Certified bond orders and charges of a C₁₀H₁₀ dianion with one hexagon in the extended Hubbard model

The neutral parent is C₁₀H₁₀, with the SMILES C=CC=C1C=CC(=C)C=C1. Its 10 carbons, numbered in that order, have one π orbital each, and the 10 bonds are 1–2–…–8, 9–10, 4–10 and 7–9. The Hamiltonian is H = −t Σ hᵢⱼ + U Σ nᵢ↑nᵢ↓ + V Σ (nᵢ − 1)(nⱼ − 1), where hᵢⱼ = Σσ (c†ᵢσ cⱼσ + h.c.) hops along a bond. Here t = 1, U = 4 and V = 1 on the bonds, so energies are in units of t.

Consider the lowest state of this finite lattice model with 12 π electrons and total spin S = Sᶻ = 0, or the equal mixture if there are several. We bound its expectation values of 12 local operators X, such as h₁₂, n₈, n₅↑n₅↓ and S₁·S₂. A bond's order is ⟨hᵢⱼ⟩/2.

Bounds are rounded outwards (lower ones down, upper ones up, after a tiny safety margin that can shift even round values). Ratios and percentages come from the printed numbers.

The Hückel levels are ±2.203, ±1.668, ±1.144, ±1 and ±0.238, so 12 free electrons close a shell below a gap of 0.762. Atom by atom, the frontier orbitals are (0.46, −0.11, −0.44, 0.21, 0.19, −0.26, −0.13, 0.55, −0.26, 0.19) at 0.238 and (0, 0, 0, 0, 0.50, −0.50, 0, 0, 0.50, −0.50) at 1. A Lanczos vector of spin 0 over 44,100 determinants shows that the lowest singlet has ⟨H⟩ ≤ −0.4566, against 0.6839 for the best determinant found, a correlation energy of 1.1405. So that singlet's ⟨X⟩ lies between the least and greatest values over all moments that obey its ceiling on ⟨H⟩, make ⟨A†B⟩ a positive semidefinite matrix, and have ⟨A†Z⟩ = 0 for Z = Σnᵢ − 12 and the total Sᶻ and S⁺. They are also invariant under spin rotations and the symmetry (5↔10, 6↔9). A and B run over 1, cᵢσ, nᵢ, nᵢ↑nᵢ↓, cᵢ↑cᵢ↓ and the spins Sᵢ and the families below, together with adjoints, spin-rotated images and i ↔ j.

level | added | moments | ⟨H⟩ ≥ | room under the ceiling | room/correlation energy | seconds for all X
1 | nᵢ↓cᵢ↑ on the 10 atoms | 322 | −3.0896 | 2.6330 | 231% | 3.0
2 | c†ᵢσ cⱼσ′ and cᵢσ cⱼσ′ on the 10 bonds | 652 | −1.4619 | 1.0053 | 88% | 16
3 | Sᶻᵢcⱼ↑ + S⁻ᵢcⱼ↓ on the 10 bonds; nᵢcⱼ↑ on the 10 bonds; c†ⱼ↓cᵢ↑cᵢ↓ on the 10 bonds | 1915 | −0.8066 | 0.3500 | 31% | 190
4 | stationarity conditions, ⟨[H, A†B]⟩ = 0, true of any eigenstate, for A and B of the form cᵢ↑ or nᵢ↓cᵢ↑ | 1988 | −0.7925 | 0.3359 | 29% | 200

Each end of each interval on ⟨X⟩ has its own verified certificate.

X | free electrons | level 1 | level 2 | level 3 | level 4 | symmetry-averaged trial state
h₁₂ | 1.461 | [−1.32, 2.01] | [−0.09, 1.97] | [0.636, 1.782] | [0.731, 1.552] | 1.341
h₂₃ | 1.264 | [−1.30, 2.01] | [−0.17, 1.86] | [0.463, 1.615] | [0.575, 1.429] | 1.126
h₃₄ | 0.916 | [−1.30, 2.01] | [−0.38, 1.79] | [0.205, 1.480] | [0.304, 1.321] | 0.904
h₄₅ | 1.139 | [−0.59, 1.42] | [0.20, 1.39] | [0.560, 1.290] | [0.628, 1.213] | 0.993
h₆₇ | 1.065 | [−0.61, 1.42] | [0.19, 1.37] | [0.500, 1.229] | [0.590, 1.154] | 0.851
h₁₂ − h₆₇ | 0.396 | [−2.41, 2.28] | [−1.08, 1.37] | [−0.329, 1.012] | [−0.191, 0.783] | 0.490
n₇ | 1.035 | [0.17, 1.97] | [0.49, 1.75] | [0.745, 1.524] | [0.946, 1.333] | 1.103
n₈ | 1.611 | [0.30, 2.01] | [0.70, 1.99] | [0.917, 1.804] | [1.031, 1.636] | 1.367
n₃↑n₃↓ | 0.479 | [−0.01, 1.01] | [−0.01, 0.90] | [0.071, 0.721] | [0.139, 0.557] | 0.399
n₅↑n₅↓ | 0.289 | [−0.01, 0.88] | [0.01, 0.66] | [0.074, 0.497] | [0.129, 0.422] | 0.234
S₁·S₂ | −0.200 | [−0.76, 0.76] | [−0.71, 0.24] | [−0.588, 0.022] | [−0.517, −0.004] | −0.296
S₆·S₇ | −0.106 | [−0.73, 0.73] | [−0.52, 0.18] | [−0.334, 0.054] | [−0.300, 0.033] | −0.100

Level 4 proves that atom 8 has a negative π charge. No level proves that bond 1–2 has a higher order than 6–7, that the interaction lowers ⟨n₅↑n₅↓⟩, that the interaction lowers ⟨S₁·S₂⟩ or that atom 7 has a negative π charge, as in the trial state. Subtracting level 4's intervals of h₁₂ and h₆₇ would give [−0.423, 0.962], 1.42 times as wide as bounding the difference itself. Stationarity narrows the intervals by 14% for S₆·S₇ up to 50% for n₇.

A worse trial state raises the ceiling. At level 3 the interval for h₆₇ then grows like this:

ceiling raised by | room | interval | width/√room
0 | 0.3500 | [0.500, 1.229] | 1.2
0.3 | 0.6500 | [0.320, 1.320] | 1.2
1 | 1.3500 | [−0.042, 1.404] | 1.2
5 | 5.3500 | [−1.242, 1.415] | 1.1

From the first row to the third, the width goes as the room to the power 0.51, near the ½ expected if the least energy at fixed ⟨X⟩ is quadratic in ⟨X⟩.